Bounds from concavity in the Kondo lattice model on a chain with triangles, four-rings and three sites per cell at n = 11/9

Spin-½ electrons move on an infinite one-dimensional lattice with sites A, B and C in each cell. Each site i also has a localized spin ½, labelled i′. Each cell's bonds, with the far end's cell offset in brackets, are of three types:
  α: A–B, A–B(1)
  β: B–C, C–B(1)
  γ: C–C(1)
Coordination numbers are 2 for A, and 4 for B and C.

  H = −Σ_bonds t T_ij + Σ_sites J_K S_i·S_i′,

with T_ij = Σ_σ (c†_iσ c_jσ + h.c.), n_i = n_i↑ + n_i↓ and S_i the spin at i. Here t = 1 and J_K = −4. There are n = 11/9 electrons per site, or 11/3 per cell, and e is the ground-state energy per site. What do energy bounds at other values of J_K prove about w = ⟨∂H/∂J_K⟩ per site, in any ground state at J_K = −4?

Bounds on e and w are rounded outwards (lower ones down, upper ones up). Gaps come from the printed numbers.

Here w = (1/3)⟨S_i·S_i′ on A⟩ + (1/3)⟨S_i·S_i′ on B⟩ + (1/3)⟨S_i·S_i′ on C⟩, averaged over equivalent terms. The ground state at J_K = −4 is a trial state at any other J_K, so e(J_K) ≤ e(−4) + (J_K + 4)w. A lower bound at a larger J_K therefore limits w from below, and one at a smaller J_K from above.

Lower bounds come from Anderson's argument. In a symmetry-averaged state equivalent terms have equal means, so one cell of H − μ Σ n_i has the same mean as any cluster operator h with the same total coefficient for each type of term. That mean is at least the lowest level of h over all particle numbers, or the sum of these if several clusters share h. The coefficients are optimized on the sites C0 B1 C1 (I) and A0 B0 B1 (II), and then on A0 B0 C0 B1 C1, there with T_ij and S_i·S_j allowed on further pairs, in 6 s a point. Sites are named by position, so B1 is site B of cell 1. Upper bounds are from matrix-product states of bond dimension up to 56. The gap between the two is given relative to the energy that the upper bound gains over uncorrelated sites, filled at random so as to minimize just the on-site terms.

At J_K = −4, with sites numbered from 1 as listed, the coefficients on three sites, at μ = 1.38, round to
  h on I = −2(T_12 + T_23)/2 − T_13 − 0.86 S_2·S_2′ − 4(S_1·S_1′ + S_3·S_3′)/2 − 0.89 n_2 − 1.38(n_1 + n_3)/2.
  h on II = −2(T_12 + T_13)/2 − 4 S_1·S_1′ − 3.14(S_2·S_2′ + S_3·S_3′)/2 − 1.38 n_1 − 0.49(n_2 + n_3)/2.
With 0, 1, 2, … electrons the lowest levels are about 0.00, −3.16, −5.74, −5.854, −5.855, −5.35, −4.54 on I; 0.00, −3.17, −5.09, −5.698, −5.698, −5.06, −3.74 on II. The proved minima give e ≥ [−5.8550 − 5.6978 + 1.38 × 11/3]/3 ≥ −2.165.

At J_K = −8, the coefficients on three sites, at μ = 1.58, round to
  h on I = −2(T_12 + T_23)/2 − T_13 − 2.68 S_2·S_2′ − 8(S_1·S_1′ + S_3·S_3′)/2 − 0.68 n_2 − 1.58(n_1 + n_3)/2.
  h on II = −2(T_12 + T_13)/2 − 8 S_1·S_1′ − 5.32(S_2·S_2′ + S_3·S_3′)/2 − 1.58 n_1 − 0.9(n_2 + n_3)/2.
The levels are about 0.00, −3.66, −6.30, −6.798, −6.797, −5.73, −4.52 on I; 0.00, −4.22, −6.25, −7.302, −7.300, −6.70, −4.96 on II. The proved minima give e ≥ [−6.7978 − 7.3017 + 1.58 × 11/3]/3 ≥ −2.769.

The table's other lower bounds, including all those on 5 sites, come from separate certificates that are not shown. Unless stated otherwise, what follows uses the better lower bound in each row.
J_K | lower bound, 3 sites | lower bound, 5 sites | upper bound | uncorrelated sites | gap
−16 | −4.154 | −3.967 | – | – | –
−12 | −3.443 | −3.258 | – | – | –
−8 | −2.769 | −2.608 | −2.369 | −1.556 | 29%
−6 | −2.454 | −2.317 | – | – | –
−4 | −2.165 | −2.058 | −1.780 | −0.778 | 28%
−3 | −2.036 | −1.945 | – | – | –
−2 | −1.929 | −1.847 | −1.555 | −0.389 | 25%
−1 | −1.842 | −1.773 | – | – | –
0 | −1.790 | −1.740 | – | – | –

The chords from J_K = −4 are:
  to −16: w ≤ (−1.780 + 3.967)/12 ≤ 0.183
  to −12: w ≤ (−1.780 + 3.258)/8 ≤ 0.185
  to −8: w ≤ (−1.780 + 2.608)/4 ≤ 0.207
  to −6: w ≤ (−1.780 + 2.317)/2 ≤ 0.269
  to −3: w ≥ (−1.945 + 1.780) ≥ −0.165
  to −2: w ≥ (−1.847 + 1.780)/2 ≥ −0.034
  to −1: w ≥ (−1.773 + 1.780)/3 ≥ 0.002
  to 0: w ≥ (−1.740 + 1.780)/4 ≥ 0.010
So 0.010 ≤ w ≤ 0.183, from J_K = 0 and −16. The trial state has 0.129 (uncertified). With three sites the range is −0.003 to 0.198. The short chord to −3 is not the best, and over so small a step the gap 0.278 amounts to 0.28 in w.

At J_K = −8 the best chords go to −2 and −16: w ≥ (−1.847 + 2.369)/6 ≥ 0.087 and w ≤ (−2.369 + 3.967)/8 ≤ 0.200, against 0.162 in the trial state.
At J_K = −2 the best chords go to 0 and −12: w ≥ (−1.740 + 1.555)/2 ≥ −0.093 and w ≤ (−1.555 + 3.258)/10 ≤ 0.171, against 0.090 in the trial state.
These two ranges overlap, so they do not prove that w changes at all. Concavity also fills in the table: e(−3.5) is at least the average of −2.058 and −1.945, so at least −2.002, and at most −1.780 + 0.5 × (0.183) ≤ −1.688.